A quantum dot of 22 unit cubes in two layers

Layer 1:
A B · ·
C D E ·
F G H I
J K L ·

Layer 2:
· · · ·
M N O ·
P Q R S
T U V ·

Layers are stacked along z, with x to the right and y up the page. Bound the lowest eigenvalue λ of the continuum −∇² in the union of A to V, with ψ = 0 on its surface. Then bound the probabilities of some well-occupied cubes.

Bounds, including those on probabilities, are rounded outwards (lower ones down, upper ones up). Gaps and the probabilities' ranges come from the printed bounds.

Enlarging the dot lowers λ, so the enclosing 4×4×2 box gives λ ≥ π²(1/16 + 1/16 + 1/4) ≥ 3.701. The ball of the same volume 22, with a radius just under 1.7383, lies lower too (Faber–Krahn), so λ ≥ π²/1.7383² ≥ 3.266. Along a wall-to-wall chord of length ℓ, the kinetic energy is at least π²/ℓ² per unit probability. Summed over the axis-parallel chords through a point, 1/ℓ² is 1/16 + 1/16 + 1/4 = 3/8 in F and G; 1/16 + 1/9 + 1/4 = 61/144 in C, D, H, J, K, P, Q and R; 1/9 + 1/9 + 1/4 = 17/36 in E, L, M, N, O, T, U and V; 1/16 + 1/4 + 1 = 21/16 in A, B, I and S. So λ ≥ 3π²/8 ≥ 3.701.

A plane section, which costs at least its own lowest level (certified separately), can replace two of the chords. Each cube then pays for its section and for the chord normal to it.

normal | sections and their lower bounds | a cheapest cube | λ ≥
x | ACFJMPT, BDGKNQU 3.49; EHLORV 3.56; IS 12.33 | F: 3.49 + π²/16 | 4.10
y | FGHIPQRS 3.08; CDEMNO, JKLTUV 3.56; AB 12.33 | F: 3.08 + π²/16 | 3.69
z | ABCDEFGHIJKL 1.88; MNOPQRSTUV 2.10 | C: 1.88 + π²/4 | 4.34

The inscribed 3×3×2 box CDEFGHJKLMNOPQRTUV gives λ ≤ 17π²/36 ≤ 4.661. A better trial state mixes the normalized ground states of three boxes, each extended by zero: u₁ on CDEFGHJKLMNOPQRTUV (3×3×2, level 4.661), u₂ on ABCDFGJK (2×4×1, level 12.96) and u₃ on FGHIPQRS (4×1×2, level 12.96). Where they overlap, (∫uᵢuⱼ, ∫∇uᵢ·∇uⱼ) is (0.433, 1.82) for u₁u₂; (0.638, 2.67) for u₁u₃; (0.208, 0.773) for u₂u₃. These are rounded to the safe side, and ψ = 50u₁ + u₂ + 2u₃ has ∫ψ² ≥ 2676.732 and ∫|∇ψ|² ≤ 12436.392, so λ ≤ 4.647.

Hersch's method gives each shared face its own number p, and adds p∫ψ² over that face to the energy on one side and −p∫ψ² on the other, which changes nothing in total. Each cube then separates into intervals with these Robin coefficients at their ends (∞ at walls), and λ is at least the lowest cube's level. The table gives each interval's two coefficients and its ground state, with rounded constants and coordinates measured within the cube, and adds up the exact levels, each rounded down.

cube | x ends: ground state | y | z | level ≥
A | (∞, −0.86): sin(0.639x) | (−2.44, ∞): sinh(2.40(1−y)) | (∞, ∞): sin(πz) | 0.408 − 5.761 + 9.869 = 4.516
B | (0.86, ∞): sin(1.98(1−x)) | (−3.06, ∞): sinh(3.05(1−y)) | (∞, ∞): sin(πz) | 3.922 − 9.280 + 9.869 = 4.511
C | (∞, −0.62): sin(1.03x) | (−0.48, 2.44): sin(0.686(1−y) + 0.27) | (∞, 0.25): sin(1.72z) | 1.057 + 0.470 + 2.942 = 4.469
D | (0.62, 0.59): cos(1.05x − 0.53) | (−0.5, 3.06): sin(0.739(1−y) + 0.24) | (∞, 0.19): sin(1.68z) | 1.097 + 0.546 + 2.833 = 4.476
E | (−0.59, ∞): sin(1.06(1−x)) | (−0.72, ∞): sin(0.891(1−y)) | (∞, 0.05): sin(1.60z) | 1.133 + 0.794 + 2.566 = 4.493
F | (∞, −0.64): sin(1.00x) | (0.64, 0.48): cos(1.01y − 0.57) | (∞, −0.01): sin(1.56z) | 1.005 + 1.018 + 2.447 = 4.470
G | (0.64, 0.44): cos(0.991x − 0.57) | (0.62, 0.5): cos(1.01y − 0.55) | (∞, 0): sin(πz/2) | 0.982 + 1.020 + 2.467 = 4.469
H | (−0.44, 2.82): sin(0.789(1−x) + 0.27) | (0.85, 0.72): cos(1.18y − 0.63) | (∞, 0): sin(πz/2) | 0.623 + 1.381 + 2.467 = 4.471
I | (−2.82, ∞): sinh(2.80(1−x)) | (∞, ∞): sin(πy) | (∞, 0.01): sin(1.58z) | −7.836 + 9.869 + 2.487 = 4.520
J | (∞, −0.64): sin(1.00x) | (∞, −0.64): sin(1.00y) | (∞, 0): sin(πz/2) | 1.005 + 1.005 + 2.467 = 4.477
K | (0.64, 0.41): cos(0.977x − 0.58) | (∞, −0.62): sin(1.03y) | (∞, 0): sin(πz/2) | 0.954 + 1.057 + 2.467 = 4.478
L | (−0.41, ∞): sin(1.26(1−x)) | (∞, −0.85): sin(0.661y) | (∞, 0): sin(πz/2) | 1.575 + 0.436 + 2.467 = 4.478
M | (∞, −0.62): sin(1.03x) | (−0.45, ∞): sin(1.22(1−y)) | (−0.25, ∞): sin(1.39(1−z)) | 1.057 + 1.479 + 1.941 = 4.477
N | (0.62, 0.47): cos(0.997x − 0.56) | (−0.48, ∞): sin(1.19(1−y)) | (−0.19, ∞): sin(1.44(1−z)) | 0.993 + 1.407 + 2.072 = 4.472
O | (−0.47, ∞): sin(1.20(1−x)) | (−0.76, ∞): sin(0.828(1−y)) | (−0.05, ∞): sin(1.54(1−z)) | 1.431 + 0.686 + 2.366 = 4.483
P | (∞, −0.64): sin(1.00x) | (0.63, 0.45): cos(0.992y − 0.57) | (0.01, ∞): sin(1.58(1−z)) | 1.005 + 0.983 + 2.487 = 4.475
Q | (0.64, 0.46): cos(1.00x − 0.57) | (0.62, 0.48): cos(1.00y − 0.55) | (0, ∞): cos(πz/2) | 1.000 + 1.002 + 2.467 = 4.469
R | (−0.46, 2.82): sin(0.764(1−x) + 0.26) | (0.86, 0.76): cos(1.19y − 0.62) | (0, ∞): cos(πz/2) | 0.584 + 1.421 + 2.467 = 4.472
S | (−2.82, ∞): sinh(2.80(1−x)) | (∞, ∞): sin(πy) | (−0.01, ∞): sin(1.56(1−z)) | −7.836 + 9.869 + 2.447 = 4.480
T | (∞, −0.65): sin(0.990x) | (∞, −0.63): sin(1.02y) | (0, ∞): cos(πz/2) | 0.979 + 1.031 + 2.467 = 4.477
U | (0.65, 0.4): cos(0.976x − 0.59) | (∞, −0.62): sin(1.03y) | (0, ∞): cos(πz/2) | 0.953 + 1.057 + 2.467 = 4.477
V | (−0.4, ∞): sin(1.26(1−x)) | (∞, −0.86): sin(0.639y) | (0, ∞): cos(πz/2) | 1.598 + 0.408 + 2.467 = 4.473

Hence λ ≥ 4.469, set by C, G and Q, which beats the planes' 4.34. Subdividing tightens this. Each row below uses the optimal p on its grid for the lower bound, and Rayleigh–Ritz with piecewise triquadratic functions for the upper one. Graded parts grow as 1:3:5 from both ends.

parts per side | numbers p | functions | lower | upper | gap/upper | time
1 | 39 | 87 | 4.474 | 4.575 | 2.2% | 9 ms
2 equal | 420 | 1015 | 4.495 | 4.546 | 1.1% | 50 ms
4 equal | 3792 | 9615 | 4.515 | 4.540 | 0.55% | 1.2 s
4 graded | 3792 | 9615 | 4.522 | 4.539 | 0.37% | 1.2 s
6 graded | 13284 | 34247 | 4.5289 | 4.5371 | 0.18% | 16 s

Add a potential ±v where the ground state has probability P. As a trial state it gives λ(±v) ≤ λ ± vP, so with λ ≤ 4.5371, Hersch's lower bounds on λ(+v) and λ(−v) confine P.

place | v | λ(+v) ≥ | λ(−v) ≥ | proved range of P | best trial state
G | 1 | 4.6877 | 4.3372 | 15.0% to 20.0% | 17.6%
Q | 1 | 4.6866 | 4.3382 | 14.9% to 19.9% | 17.5%
H | 1 | 4.5901 | 4.4403 | 5.3% to 9.7% | 7.3%